A random-field ferromagnet on the simple cubic lattice, repeating every 27 sites

The infinite simple cubic lattice consists of the integer points (x, y, z), with metric R² = x² + y² + z². Spins σ = ±1 have H = −Σ J σσ′ − Σ η σ, with bonds on the pairs at R² = 1. The couplings have periods (3,0,0), (0,3,0) and (0,0,3). A cell's sites are a (0,0,0), b (1,0,0), c (2,0,0), d (0,1,0), e (1,1,0), f (2,1,0), g (0,2,0), h (1,2,0), i (2,2,0), j (0,0,1), k (1,0,1), l (2,0,1), m (0,1,1), n (1,1,1), o (2,1,1), p (0,2,1), q (1,2,1), r (2,2,1), s (0,0,2), t (1,0,2), u (2,0,2), v (0,1,2), w (1,1,2), x (2,1,2), y (0,2,2), z (1,2,2), A (2,2,2). Two letters name a bond, which may cross into the next cell. Unless listed, J = 1 and η = 0.

Sample 1: η = 1 on i, w; η = −2 on y; η = 2 on t, x; η = −3 on r; η = −4 on n, o; η = 4 on m, v; η = −5 on e, f, j; η = 5 on c, k, l; η = −6 on q, s, A; η = 6 on d, p.
Sample 2: η = 1 on x, A; η = −2 on b, c, u; η = 2 on j, q; η = −3 on s; η = 3 on n, p, r, v, y; η = −4 on m; η = 4 on d, g, o; η = −5 on t, w, z; η = −6 on l.
Sample 3: η = −1 on z; η = −2 on d; η = 2 on b, c, l, w; η = −3 on q, r; η = 3 on p, A; η = 4 on h; η = 6 on i, n, u, v.
Sample 4: η = −1 on a; η = 1 on i; η = −2 on m, r; η = 2 on e, n; η = 3 on j, s; η = 4 on o; η = −5 on h; η = 5 on d, q, y; η = −6 on g, t, w; η = 6 on b, k, x.

Bound each sample's ground-state energy per cell, E₀, over all configurations of the infinite lattice.

Per cell, E = −S + 2W, where S is the sum of the strengths |J| and |η|, and W is that sum over the broken (positive) terms. A path of bonds between opposite fields, written [a…b], must break a bond or an end's field. If such paths are weighted so that those through each term add to at most its strength, their total weight is at most W. Those tried here repeat no letter and have at most 6 terms.

Sample 1 has S = 168. Its shortest candidates have 3 terms ([cf], [de], [df], [ew], [fi], [fx], [iA], [ir], [jk], [jl], [jm], [jp], [kn], [kq], [lo], [lr], [mn], [mo], [nw], [ox], [pq], [pr], [py], [st], [sv], [vy], [xA]), and the best weights give W ≥ 23. Breaking cf, de, df, jk, jl, jm, jp, kn, kq, lo, lr, mn, mo, pq, pr, py, st, sv, vy, i, w, x in every cell (a single letter is a field) would pay for these, but gives [cuA] no break. Allowing up to 4, 5 terms (168, 774 candidates) gives 34, 36.
The certificate puts weight 1 on [cf], [de], [df], [ew], [fx], [ir], [jm], [jp], [jk], [jl], [kn], [kq], [lo], [lr], [mn], [mo], [pq], [pr], [sv], [vy], [xA], [cuA], [ciA], [cas], [daj], [ebk], [kts], [lus], [nwt], [oxv], [pys], [pgy], [tzA], [cbhe], [dgif], [qzwv]. So E₀ ≥ −168 + 2·36 = −96.
Setting σ = +1 only on c, d, k, l, m, p, v breaks ac, ad, bc, bk, cf, ci, cu, de, df, dg, gp, jk, jl, jm, jp, kn, kq, kt, lo, lr, lu, mn, mo, pq, pr, py, sv, vw, vx, vy, i, t, w, x, so W = 36 and E₀ = −96. The shortest paths proved 64% of W.

Sample 2 has S = 148. Its shortest candidates have 3 terms ([dm], [jl], [jm], [js], [lo], [lr], [mn], [mo], [mp], [mv], [nw], [qz], [sv], [sy], [uA], [ux], [vw], [wx], [yz], [zA]), and the best weights give W ≥ 16. Breaking lo, lr, nw, qz, sv, sy, vw, yz, j, m, x, A in every cell would pay for these, but gives [bkn] no break. Allowing up to 4, 5 terms (140, 748 candidates) gives 27, 30.
The certificate puts weight 1 on [dm], [lo], [lr], [mv], [mp], [mo], [nw], [qz], [sv], [sy], [vw], [yz], [zA], [bkn], [bed], [cfd], [gas], [jst], [lux], [lkq], [oxw], [uAy], [cbhg], [dacl], [gihz], [jabt], [ljmn], [onew], [pjkt], [ricu]. So E₀ ≥ −148 + 2·30 = −88.
Setting σ = −1 only on b, c, l, s, t, u, w, z breaks ab, ac, as, be, bh, bk, cf, ci, ew, hz, jl, js, kl, kt, lo, lr, nw, qz, sv, sy, ux, uA, vw, wx, yz, zA, m, so W = 30 and E₀ = −88. The shortest paths proved 53% of W.

Sample 3 has S = 132. Its shortest candidates have 3 terms ([dv], [hq], [hz], [ir], [lr], [nq], [pq], [pr], [rA], [wz], [zA]), and the best weights give W ≥ 8. Breaking dv, hq, nq, pq, r, z in every cell would pay for these, but gives [bkq] no break. Allowing up to 4 terms (66 candidates) gives 9.
The certificate puts weight 1 on [dv], [hq], [hz], [ir], [lr], [nq], [pq], [pr], [dmn]. So E₀ ≥ −132 + 2·9 = −114.
Setting σ = +1 on the whole cell breaks d, q, r, z, so W = 9 and E₀ = −114. The shortest paths proved 89% of W.

Sample 4 has S = 157. Its shortest candidates have 3 terms ([ab], [ad], [aj], [as], [bh], [bt], [dg], [dm], [eh], [ew], [gi], [gy], [hi], [hq], [ir], [jm], [kt], [mn], [mo], [nw], [or], [qr], [st], [wx]), and the best weights give W ≥ 17. Breaking bh, bt, dg, eh, ew, gy, hq, kt, nw, or, qr, st, wx, a, i, m in every cell would pay for these, but gives [bag] no break. Allowing up to 4, 5 terms (122, 578 candidates) gives 23, 25.
The certificate puts weight 1 on [ab], [bt], [bh], [dg], [ew], [eh], [gy], [gi], [hq], [jm], [kt], [mo], [nw], [or], [qr], [st], [wx], [dag], [gpy], [hzy], [qzt], [sut], [wvx], [dfih], [wzAy]. So E₀ ≥ −157 + 2·25 = −107.
Setting σ = −1 only on g, h, t, w, z breaks ag, bh, bt, dg, eh, ew, gi, gp, gy, hi, hq, kt, nw, qz, st, tu, vw, wx, yz, zA, a, m, r, so W = 25 and E₀ = −107. The shortest paths proved 68% of W.

All this took 0.3 s, with the cell's paths already listed.